Quantum free energy of scalar vibrations on a two-dimensional net with coordination 3 and 4 at T = 1/4

The infinite net has sites A, B, C and D in each cell (r₁,r₂). The bonds are A–B, A–D, A–D(0,−1), B–C, B–C(−1,0), B–C(−1,−1), C–D and their translates, where a bare letter means cell 0. Each site has one displacement u, with mass 4 on A, D and 1 on B, C and a pinning energy (1/2)u². Bonds have energy ½κ(u − u′)², with κ = 1 on every bond. With ħ and Boltzmann's constant 1, bound W, the excess of the quantum over the classical free energy per mode.

Bounds are rounded outwards (lower ones down, upper ones up), and the gaps between them come from the printed numbers.

W is the mean of g = T ln(sinh y/y), y = 2√x, over the eigenvalues x = ω² of D, the matrix of force constants with each row divided by the mass of its site. As a sum of T ln(1 + x/ν²) over Matsubara frequencies ν, g(x) has derivatives of alternating sign. The absolute entries of D map the site weights (1, 2, 2, 1) to (2, 17, 17, 2), at most 17/2 times as much, so x ≤ 17/2, and pinning gives x ≥ 1/4.

Each of the two sites A and D has two springs to mass 4 and one spring to mass 1, so Dᵢᵢ = 1 and (D²)ᵢᵢ = 1² + 2×1/16 + 1/4 = 11/8.
Each of the two sites B and C has one spring to mass 4 and three springs to mass 1, so Dᵢᵢ = 5 and (D²)ᵢᵢ = 5² + 1/4 + 3×1 = 113/4.

For k = 0, 1, …, the moments mₖ = ⟨xᵏ⟩ begin 1, 3, 237/16, 1407/16, 144163/256, 961823/256, 52716993/2048, 368098911/2048. The means of (17/2 − x)xᵏ begin 11/2, 171/16, 1215/32, 47189/256, 527125/512, 12686971/2048. Those of (x − 1/4)xᵏ begin 11/4, 225/16, 5391/64, 138535/256, 3703129/1024, 50793347/2048, and with both factors 149/16, 2259/64, 44759/256, 1007061/1024.

A Gauss, Radau or Lobatto rule replaces the spectrum by a few weighted nodes with the same moments up to order K, fixing none, one or both ends of x's range as nodes. The others are the roots of a polynomial that is orthogonal under the weight which vanishes at those ends. The rule integrates a Hermite interpolant of g, whose remainder has one sign, so rules with a node at 1/4 give lower bounds and the others upper bounds.
K = 1: Lobatto gives (2/3) g(1/4) + (1/3) g(17/2) ≈ 0.027 + 0.281, so W ≥ 0.308.
   Gauss gives g(3), so W ≤ 0.382.
K = 2: Radau gives (93/214) g(1/4) + (121/214) g(225/44) ≈ 0.0175 + 0.3280, so W ≥ 0.345.
   Radau gives (484/577) g(171/88) + (93/577) g(17/2) ≈ 0.2235 + 0.1360, so W ≤ 0.360.
K = 3: Lobatto gives 0.3478 g(1/4) + 0.5585 g(2259/596) + 0.09366 g(17/2) ≈ 0.0140 + 0.2570 + 0.0790, so W ≥ 0.3500.
   Gauss, from the roots of 496x² − 3712x + 3789, gives 0.64706 g(1.2194) + 0.35294 g(6.2644) ≈ 0.11500 + 0.23841, so W ≤ 0.3535.
K = 4: Radau, from the roots of 69408x² − 621820x + 1053747, gives 0.23974 g(1/4) + 0.4854546 g(2.269570) + 0.27481 g(6.6893) ≈ 0.009676 + 0.147397 + 0.194851, so W ≥ 0.35192.
   Radau, from the roots of 387504x² − 2490512x + 2164419, gives 0.58339 g(1.0361) + 0.3684785 g(5.390970) + 0.048129 g(17/2) ≈ 0.089631 + 0.222464 + 0.040604, so W ≤ 0.35270.
K = 5: Lobatto, from the roots of x² − 7.8131x + 10.839, gives 0.19074 g(1/4) + 0.472299 g(1.80366) + 0.306659 g(6.0094) + 0.0303068 g(17/2) ≈ 0.007698 + 0.118092 + 0.200847 + 0.025568, so W ≥ 0.35220.
   Gauss, from the roots of 3462288x³ − 40843680x² + 127372633x − 81585840, gives 0.501523 g(0.860790) + 0.2987673 g(3.879363) + 0.199710 g(7.05658) ≈ 0.065133 + 0.140026 + 0.147263, so W ≤ 0.35243.

Gaps are relative to the last row's midpoint, W ≈ 0.352, and K = 9 is skipped.
K | W ≥ | W ≤ | gap/W
6 | 0.352327 | 0.352381 | 0.015%
7 | 0.352347 | 0.352364 | 0.0048%
8 | 0.3523545 | 0.3523591 | 0.0013%
10 | 0.35235635 | 0.35235671 | 0.00010%
These rules and 20 exact moments took 0.09 s. The Wigner–Kirkwood series begins 1/2 − 79/240 + 67/135 − 144163/151200 ≈ −0.2863, with growing terms from the second on. At K = 8, knowing only x ≤ 17 gives W ≤ 0.3523612, and having no ceiling W ≤ 0.3523632, which multiply the gap by 1.5 and 1.9. A floor of 0 in place of 1/4 gives W ≥ 0.3523534, which multiplies it by 1.2.

Doubling the mass of every B changes the moments to 1, 19/8, 149/16, 2927/64, 62485/256, …, and K = 10 then gives 0.29374960 ≤ W′ ≤ 0.29374965. The reduced isotopic partition-function ratio r per B has ln r = 4(W − W′)/T, so 0.9377072 ≤ ln r ≤ 0.9377138, where Bigeleisen and Mayer's first-order formula gives 1.67.